Cluster expansion of a lattice gas on the trillium lattice: how to share the energy among clusters

The infinite trillium lattice has sites (2,1,−1), (0,0,0), (−1,2,1), (1,−1,2), repeated with periods (4,0,0), (0,4,0) and (0,0,4), with metric R² = x² + y² + z². Each site has an occupation n = 0 or 1, and H = Σ V nᵢnⱼ + Σ W nᵢnⱼnₖ + Σ Y nᵢnⱼnₖnₗ − Σ μ nᵢ, counting each pair once, with couplings labelled by symmetry class. W acts on every image of the equilateral triangle (−2,1,−1), (0,0,0), (−1,2,1) (1 per site). Y acts on every image of the tetrahedron (2,1,−1), (0,0,0), (4,0,0), (3,2,1) (6 per site).

class | R² | example | pairs per site
1 | 6 | (2,1,−1) to (0,0,0) | 3

Bound the ground-state energy per site, E₀, for (V₁, W, Y, μ) = (3, 1, 1, 35), (4, −1, 1, 27) and (4, −1, −1, 4).

With spatial averages θ = ⟨n⟩, P = ⟨nᵢnⱼ⟩, T = ⟨nᵢnⱼnₖ⟩ and U = ⟨nᵢnⱼnₖnₗ⟩, the energy per site is E = 3V₁P₁ + WT + 6YU − μθ. If a cluster's energy ε averages to E over its symmetry images, then E₀ ≥ min ε. Equal shares divide each coefficient by the number of such terms in the cluster. Optimized shares, from a linear program, move weight between terms that are congruent under the lattice's symmetries. Consistent marginals also allow differences of congruent products that are not in H, which average to zero too. Every bound is checked exactly on all states. The clusters need not be nested, and a site's letter also stands for its value.

sites | cluster | terms in θ, P₁, T, U | states up to symmetry
7 | a (1,−1,−2), b (−2,1,−1), c (2,1,−1), d (0,0,0), e (−1,−2,1), f (−1,2,1), g (1,−1,2) | 7, 9, 3, 6 | 32
9 | a (2,1,−1), b (4,0,0), c (0,4,0), d (−1,2,1), e (3,2,1), f (1,−1,2), g (1,3,2), k (2,1,3), l (0,0,4) | 9, 12, 4, 6 | 176
10 | a (3,2,−3), b (1,−1,−2), c (1,3,−2), d (2,1,−1), e (0,0,0), f (4,0,0), g (0,4,0), k (−1,2,1), l (3,2,1), m (1,3,2) | 10, 15, 4, 9 | 352

The 7-site cluster can be checked by hand. The table below lists its states up to symmetry, with their sums of the terms in θ, P₁, T, U, and their energies.
For (3, 1, 1, 35), equal shares for (θ, P₁, T, U) are (−5, 1, 1/3, 1), which gives ε₁ ≥ −27. Adding (11/6)(ac + bf + eg) − (11/12)(ad + bd + cd + de + df + dg), which averages to 0, gives ε₁′ ≥ −43/2.
For (4, −1, 1, 27), equal shares are (−27/7, 4/3, −1/3, 1), which gives ε₂ ≥ −134/7. Adding (65/42)(ac + bf + eg) − (65/84)(ad + bd + cd + de + df + dg), which averages to 0, gives ε₂′ ≥ −29/2.
For (4, −1, −1, 4), equal shares are (−4/7, 4/3, −1/3, −1), which gives ε₃ ≥ −12/7. Adding (8/63)(a + b + c + e + f + g) − (16/21)d, which averages to 0, gives ε₃′ ≥ −4/3.

abcdefg | sums of its terms | 3ε₁ | 12ε₁′ | 21ε₂ | 84ε₂′ | 21ε₃ | 9ε₃′
0000000 | 0, 0, 0, 0 | 0 | 0 | 0 | 0 | 0 | 0
0000001 | 1, 0, 0, 0 | −15 | −60 | −81 | −324 | −12 | −4
0000011 | 2, 0, 0, 0 | −30 | −120 | −162 | −648 | −24 | −8
0000101 | 2, 1, 0, 0 | −27 | −86 | −134 | −406 | 4 | 4
0000110 | 2, 0, 0, 0 | −30 | −120 | −162 | −648 | −24 | −8
0000111 | 3, 1, 0, 0 | −42 | −146 | −215 | −730 | −8 | 0
0001000 | 1, 0, 0, 0 | −15 | −60 | −81 | −324 | −12 | −12
0001001 | 2, 1, 0, 0 | −27 | −119 | −134 | −601 | 4 | −4
0001011 | 3, 2, 0, 0 | −39 | −178 | −187 | −878 | 20 | 4
0001101 | 3, 3, 1, 0 | −35 | −140 | −166 | −664 | 41 | 13
0001110 | 3, 2, 0, 0 | −39 | −178 | −187 | −878 | 20 | 4
0001111 | 4, 4, 1, 1 | −44 | −187 | −198 | −857 | 36 | 12
0010011 | 3, 0, 0, 0 | −45 | −180 | −243 | −972 | −36 | −12
0010100 | 2, 0, 0, 0 | −30 | −120 | −162 | −648 | −24 | −8
0010101 | 3, 1, 0, 0 | −42 | −146 | −215 | −730 | −8 | 0
0010110 | 3, 0, 0, 0 | −45 | −180 | −243 | −972 | −36 | −12
0010111 | 4, 1, 0, 0 | −57 | −206 | −296 | −1054 | −20 | −4
0011011 | 4, 3, 0, 0 | −51 | −237 | −240 | −1155 | 36 | 12
0011100 | 3, 2, 0, 0 | −39 | −178 | −187 | −878 | 20 | 4
0011101 | 4, 4, 1, 0 | −47 | −199 | −219 | −941 | 57 | 21
0011110 | 4, 3, 0, 0 | −51 | −237 | −240 | −1155 | 36 | 12
0011111 | 5, 5, 1, 1 | −56 | −246 | −251 | −1134 | 52 | 20
0100111 | 4, 2, 0, 0 | −54 | −172 | −268 | −812 | 8 | 8
0101111 | 5, 6, 2, 2 | −49 | −196 | −209 | −836 | 52 | 20
0110101 | 4, 1, 0, 0 | −57 | −206 | −296 | −1054 | −20 | −4
0110110 | 4, 1, 0, 0 | −57 | −206 | −296 | −1054 | −20 | −4
0110111 | 5, 2, 0, 0 | −69 | −232 | −349 | −1136 | −4 | 4
0111101 | 5, 5, 1, 0 | −59 | −258 | −272 | −1218 | 73 | 29
0111110 | 5, 5, 1, 2 | −53 | −234 | −230 | −1050 | 31 | 11
0111111 | 6, 7, 2, 3 | −58 | −243 | −241 | −1029 | 47 | 19
1110111 | 6, 3, 0, 0 | −81 | −258 | −402 | −1218 | 12 | 12
1111111 | 7, 9, 3, 6 | −57 | −228 | −210 | −840 | 21 | 9

For (3, 1, 1, 35), take vacancies only where 2x + 2y + z ≡ 0, 1, 11 mod 12 (12-site cell, space group P3₂21). Its moments (θ, P₁, T, U) are (3/4, 1/2, 1/4, 1/12), so E₀ ≤ −21. The table gives a lowest state of each cluster under equal shares, and its lower bounds. Gaps, in brackets, are relative to the ordering energy (a uniformly random configuration’s energy minus this one’s), −59/4 + 21 = 25/4. An entry “same” repeats the bound to its left.

sites | lowest state | equal | optimized | marginals
7 | 1110111 | −27 (96%) | −43/2 (8.0%) | same
9 | 111101111 | −425/18 (42%) | −43/2 (8.0%) | −21
10 | 1110110111 | −122/5 (54%) | −21 | same

So E₀ = −21. On 7 sites equal shares pick 1110111, which, averaged over the cluster's symmetries, gives ⟨ad⟩ = 0 but ⟨ac⟩ = 1, although these are congruent. On 9 sites optimized shares still allow 011010111 (1/4) and 101111011 (3/4), which give ⟨abf⟩ = 1/2 but ⟨acg⟩ = 1/4.

For (4, −1, 1, 27), take vacancies only at (0,0,−4), (3,−2,−3), (1,3,−2), (5,3,−2), (0,0,0), (4,0,0), (7,2,1), (3,6,1), (1,3,2), (−2,−3,3), (2,−3,3), (−2,1,3), (1,−1,6), (1,3,6), with periods (4,0,8), (−4,8,0), (8,8,0) (48-site cell, space group C2). Its moments are (17/24, 5/12, 1/8, 5/144), so E₀ ≤ −337/24. Gaps, in brackets, are relative to the ordering energy, −41/4 + 337/24 = 91/24.

sites | lowest state | equal | optimized | marginals
7 | 1110111 | −134/7 (135%) | −29/2 (12%) | same
9 | 111101011 | −65/4 (58%) | −29/2 (12%) | −71/5 (4.2%)
10 | 1110110111 | −84/5 (73%) | −100/7 (6.4%) | −240/17 (2.0%)

So −240/17 ≤ E₀ ≤ −337/24. On 9 sites optimized shares still allow 011010111 (1/4) and 101111011 (3/4), which give ⟨adg⟩ = 1/2 but ⟨acg⟩ = 1/4.

For (4, −1, −1, 4), take particles only where z ≡ 0 mod 3 (12-site cell, space group P4₁2₁2). Its moments are (1/3, 0, 0, 0), so E₀ ≤ −4/3. Gaps, in brackets, are relative to the ordering energy, 1/2 + 4/3 = 11/6. Consistent marginals gain nothing over optimized shares on these clusters.

sites | lowest state | equal | optimized
7 | 0010011 | −12/7 (21%) | −4/3
9 | 000110001 | −4/3 | same
10 | 0010110001 | −8/5 (15%) | −4/3

So E₀ = −4/3. On 7 sites equal shares pick 0010011, which gives ⟨d⟩ = 0 but ⟨a⟩ = 1/2.

The linear programs for the two largest clusters took 0.07 s on 9 sites and 0.2 s on 10 sites.